An exciton moving across a magnetic field

An electron and a hole with mass ratio m_h/m_e = 4 have pseudomomentum K = 0.5 across a field B = 1, which puts their guiding centres K/B = 0.5 apart. In units with reduced mass and Coulomb coupling 1, their relative motion has H = ½(p + A)² + 0.08(x − 0.5)² + 0.08y² − 1/r, with A = (−0.3y, 0.3x, 0). Enclose E, the lowest level with odd parity under z → −z, in the 3D continuum.

Bounds, including intermediate ones, are rounded outwards (lower ones down, upper ones up). Gaps and percentages come from the printed numbers.

Expanded, H = H₀ − 1/r with H₀ = ½p² + 0.125ρ² − 0.08x + 0.3L_z + 0.02, where ρ² = x² + y². Its normal modes have Ω⁴ − 0.68Ω² + 0.0256 = 0, or Ω = 0.2 and 0.8, and motion along z is free. So its spectrum in the sector starts at E₀ = 0.5.

By the diamagnetic inequality in the half-space z > 0, 0.275(p + A)² − 1/r ≥ −0.125/0.55. The rest of H is at least 0.3003, so E ≥ 0.0730. Giving 0.24p² to the attraction puts its level n = 2 at −0.125/0.48. Then H₀ − 0.24p² has Ω⁴ − 0.44Ω² + 0.0016 = 0, or Ω = 0.06056 and 0.6606; and a classical minimum of −0.0216, so it's at least 0.3389. Together, E ≥ 0.0784. From above, the trial function r e^(−λr) with nℓ, m = 2p, 0 has ⟨H⟩ = 0.5λ² − 0.5λ + 0.02 + 0.375/λ², and λ = 1.1 gives E ≤ 0.3850.

To prove E ≥ ε, show that H − ε has no negative eigenvalue. For a share t of the kinetic energy, write H − ε = [t(p² + λ²)/2 − 1/r] + W. The bracket is diagonal in the Sturmians, which are Coulomb functions with the common exponent λ and ⟨1/r⟩ = 1. Its entries are tλn − 1, with n = radial nodes + ℓ + 1, so only the first few are negative. If W ≥ 0, then W ≥ WP(PWP)⁻¹PW for any projector P (Aronszajn), and with P on a few Sturmians that leaves a finite matrix. For one function φ, with w = ⟨s, Wφ⟩ on each Sturmian s, the determinant changes sign, so that one negative eigenvalue is lifted, if ⟨φ, Wφ⟩ + Σw²/(tλn − 1) < 0. Sturmians left out of a table have w = 0.

Take t = 0.33, λ = 1.2 and ε = 0.163. Then H₀ − 0.165p² has Ω⁴ − 0.515Ω² + 0.006006 = 0, or Ω = 0.10927 and 0.70927; and a classical minimum of −0.0076645, so it's at least 0.40160. That is at least ε + tλ²/2 = 0.4006, so W ≥ 0. For the single Sturmian φ with nℓ, m = 2p, 0, which L_z annihilates,
  Wφ = [1.608/r − 0.863 + 0.125ρ² − 0.08x]φ.
The table has each operator's element between s and φ at λ = 1. By scaling, w is their sum with the weights −0.863/1.2 ≈ −0.71917, 0.125/1.2³ ≈ 0.072338 and −0.08/1.2² ≈ −0.055556, plus 1.608 for s = φ.
s (nℓ, m) | overlap | ρ² | x | w | tλn − 1 | w²/(tλn − 1)
2p, 0 | 2 | 6 | 0 | 0.6037 | −0.208 | −1.752
3p, 0 | −1 | −9 | 0 | 0.06813 | 0.188 | 0.02469
3d, 1 | 0 | 0 | −3√2/2 | 0.1179 | 0.188 | 0.07394
3d, −1 | 0 | 0 | 3√2/2 | −0.1179 | 0.188 | 0.07394
4p, 0 | 0 | 9√10/5 | 0 | 0.4118 | 0.584 | 0.2904
4d, 1 | 0 | 0 | √3/2 | −0.04811 | 0.584 | 0.0040
4d, −1 | 0 | 0 | −√3/2 | 0.04811 | 0.584 | 0.0040
4f, 0 | 0 | −12√10/5 | 0 | −0.5490 | 0.584 | 0.5161
5p, 0 | 0 | −3√5/5 | 0 | −0.09705 | 0.98 | 0.009611
5f, 0 | 0 | 6√5/5 | 0 | 0.1941 | 0.98 | 0.03844
The last column and ⟨φ, Wφ⟩ = 0.6037 add up to −0.11 < 0. That lifts the bracket's only negative entry, so E ≥ 0.163.

Now P takes all Sturmians with n ≤ N. The upper bound is Rayleigh–Ritz's in the same shells, with its own λ, and both are checked in interval arithmetic.
N | functions | λ | t | lower | upper | gap/binding | seconds, given λ
2 | 1 | 1.2 | 0.33 | 0.163 | 0.39 | 0.89 | 0.02
3 | 4 | 0.95 | 0.41 | 0.186 | 0.343 | 0.62 | 0.02
4 | 10 | 1.2 | 0.29 | 0.206 | 0.277 | 0.28 | 0.02
6 | 35 | 1.5 | 0.19 | 0.233 | 0.2542 | 0.083 | 0.02
8 | 84 | 1.5 | 0.18 | 0.2407 | 0.2477 | 0.027 | 0.05
11 | 220 | 1.5 | 0.18 | 0.24450 | 0.24587 | 0.0054 | 0.2
15 | 560 | 2 | 0.11 | 0.24529 | 0.24545 | 6.3e-4 | 2
The binding energy obeys 0.25455 ≤ E₀ − E ≤ 0.25471, and relative gaps use its lower end. The earlier lower bounds fall short of the best upper one by 68% (diamagnetic inequality), 66% (shared kinetic energy) and 32% (one-function projection).

Keeping only the lowest angular momenta, at N = 11 and the same λ, with t searched afresh:
max ℓ | its weight in ψ at N = 15 (uncertified) | lower | upper
1 | 0.8076 | 0.161 | 0.35
2 | 0.0339 | 0.185 | 0.331
3 | 0.1221 | 0.222 | 0.270
4 | 0.0093 | 0.227 | 0.265
5 | 0.0199 | 0.2379 | 0.2522

The best Ritz function's moments (uncertified), with the first trial's in brackets, are ⟨1/r⟩ ≈ 0.406 (0.550), ⟨x²⟩ ≈ 1.04 (1.24), ⟨y²⟩ ≈ 0.897 (1.24), ⟨z²⟩ ≈ 8.89 (3.72), ⟨x⟩ ≈ 0.367 (0) and ⟨L_z⟩ ≈ −0.0408 (0).

Other levels, bounded the same way:
sector | level | lower | upper | level − E ≥ | ≤
even in z | 1 | −0.31552 | −0.31549 | −0.56097 | −0.56078

Varying K/B, which leaves E₀ the same:
K/B | binding at least | at most
0.05 | 0.25984 | 0.26020
0.3 | 0.25792 | 0.25834
0.5 | 0.25455 | 0.25471
0.65 | 0.25082 | 0.25131